Anticommutation bounds for the Kitaev–Ising model on a ring of 4 linked triangles

With Pauli matrices X, Y, Z on 12 sites, H is the sum of
ZᵢZⱼ + 3XᵢXⱼ on i–j = 1–12, 2–3, 4–5, 6–7, 8–9, 10–11
ZᵢZⱼ + 3YᵢYⱼ on i–j = 1–3, 4–6, 7–8, 9–10, 11–12
4ZᵢZⱼ on i–j = 1–2, 3–4, 5–6, 7–9, 10–12
Bound its lowest eigenvalue E₀.

Bounds, including those on the stars' eigenvalues, are rounded outwards (lower ones down, upper ones up). Percentages come from the printed bounds.

The 27 terms alone give E₀ ≥ −11×1 − 11×3 − 5×4 = −64. If strings P anticommute in pairs, (Σ cP)² = Σ c². Split H into such groups, and add up their minima:
  3X₁X₁₂ + 4Z₁Z₂ ≥ −5
  3X₂X₃ + 3Y₁Y₃ + 4Z₃Z₄ ≥ −√34
  3X₄X₅ + 3Y₄Y₆ + 4Z₅Z₆ ≥ −√34
  3X₆X₇ + 3Y₇Y₈ ≥ −√18
  3X₈X₉ + 3Y₉Y₁₀ + 4Z₇Z₉ ≥ −√34
  3X₁₀X₁₁ + 3Y₁₁Y₁₂ + 4Z₁₀Z₁₂ ≥ −√34
  the 11 terms left, one by one, ≥ −11
So E₀ ≥ −11×1 − 5 − 4×√34 − √18 ≥ −43.567.

Halving some terms between two groups does better:
  1.5X₁X₁₂ + Z₁Z₃ ≥ −√3.25
  1.5X₁X₁₂ + Z₁₁Z₁₂ ≥ −√3.25
  3X₂X₃ + 3Y₁Y₃ + 4Z₁Z₂ ≥ −√34
  3X₄X₅ + 1.5Y₄Y₆ + 4Z₃Z₄ ≥ −√27.25
  3X₆X₇ + 1.5Y₄Y₆ + 4Z₅Z₆ ≥ −√27.25
  Z₈Z₉ + 1.5Y₉Y₁₀ ≥ −√3.25
  3X₈X₉ + 3Y₇Y₈ + 4Z₇Z₉ ≥ −√34
  Z₁₀Z₁₁ + 1.5Y₉Y₁₀ ≥ −√3.25
  3X₁₀X₁₁ + 3Y₁₁Y₁₂ + 4Z₁₀Z₁₂ ≥ −√34
  the 7 terms left, one by one, ≥ −7
So E₀ ≥ −7×1 − 4×√3.25 − 3×√34 − 2×√27.25 ≥ −42.145.

Or split H into stars, each with half of each of one site's bonds. Their lowest eigenvalues are at least −3.779 for {1,3,4,6,7,9,10,12}, −3.001 for {2,5} and −2.68 for {8,11}, so E₀ ≥ −41.594.

From above, take a stabilizer state with Z₁Z₁₂ = X₁X₁₂ = Z₂Z₃ = X₂X₃ = Z₄Z₅ = X₄X₅ = Z₆Z₇ = X₆X₇ = Z₈Z₉ = X₈X₉ = Z₁₀Z₁₁ = X₁₀X₁₁ = −1. The other 15 terms average 0, as each anticommutes with one of these (Z₁Z₃ with X₁X₁₂, Y₁Y₃ with Z₁Z₁₂, Z₄Z₆ with X₄X₅, Y₄Y₆ with Z₄Z₅, Z₇Z₈ with X₆X₇, Y₇Y₈ with Z₆Z₇, Z₉Z₁₀ with X₈X₉, Y₉Y₁₀ with Z₈Z₉, …). So E₀ ≤ −6×3 − 6×1 = −24.

A Lanczos vector on 4096 states certifies E₀ ≤ −31.45099. Relative to that upper bound, the groups are 34% off, the stars 32% and the stabilizer state 24%. A moment bound minimizes ⟨H⟩ requiring only ⟨O†O⟩ ≥ 0, for O in the span of 1 and:
  the 36 single Paulis (108 moments after symmetry): E₀ ≥ −56.501, 80% off
  the 27 terms, knowing only which anticommute (Lovász): E₀ ≥ −40.482, 29% off
  the terms, with their true products (168 moments): E₀ ≥ −35.133, 12% off
  + all strings on a site or bond (1110 moments, 0.6 s): E₀ ≥ −33.291, 5.9% off
  + products of touching terms (1751 moments, 2 s): E₀ ≥ −31.804, 1.1% off

Uncertified means of each type of term:
term | Lovász | last relaxation | a ground state
ZZ on 1–12, 2–3, 4–5, … | −0.878 | −0.591 | −0.692
XX | −0.535 | −0.579 | −0.598
ZZ on 1–3, 4–6, 7–8, … | −0.845 | −0.005 | 0.107
YY | −0.455 | −0.442 | −0.402
ZZ on 1–2, 3–4, 5–6, … | −0.726 | −0.559 | −0.552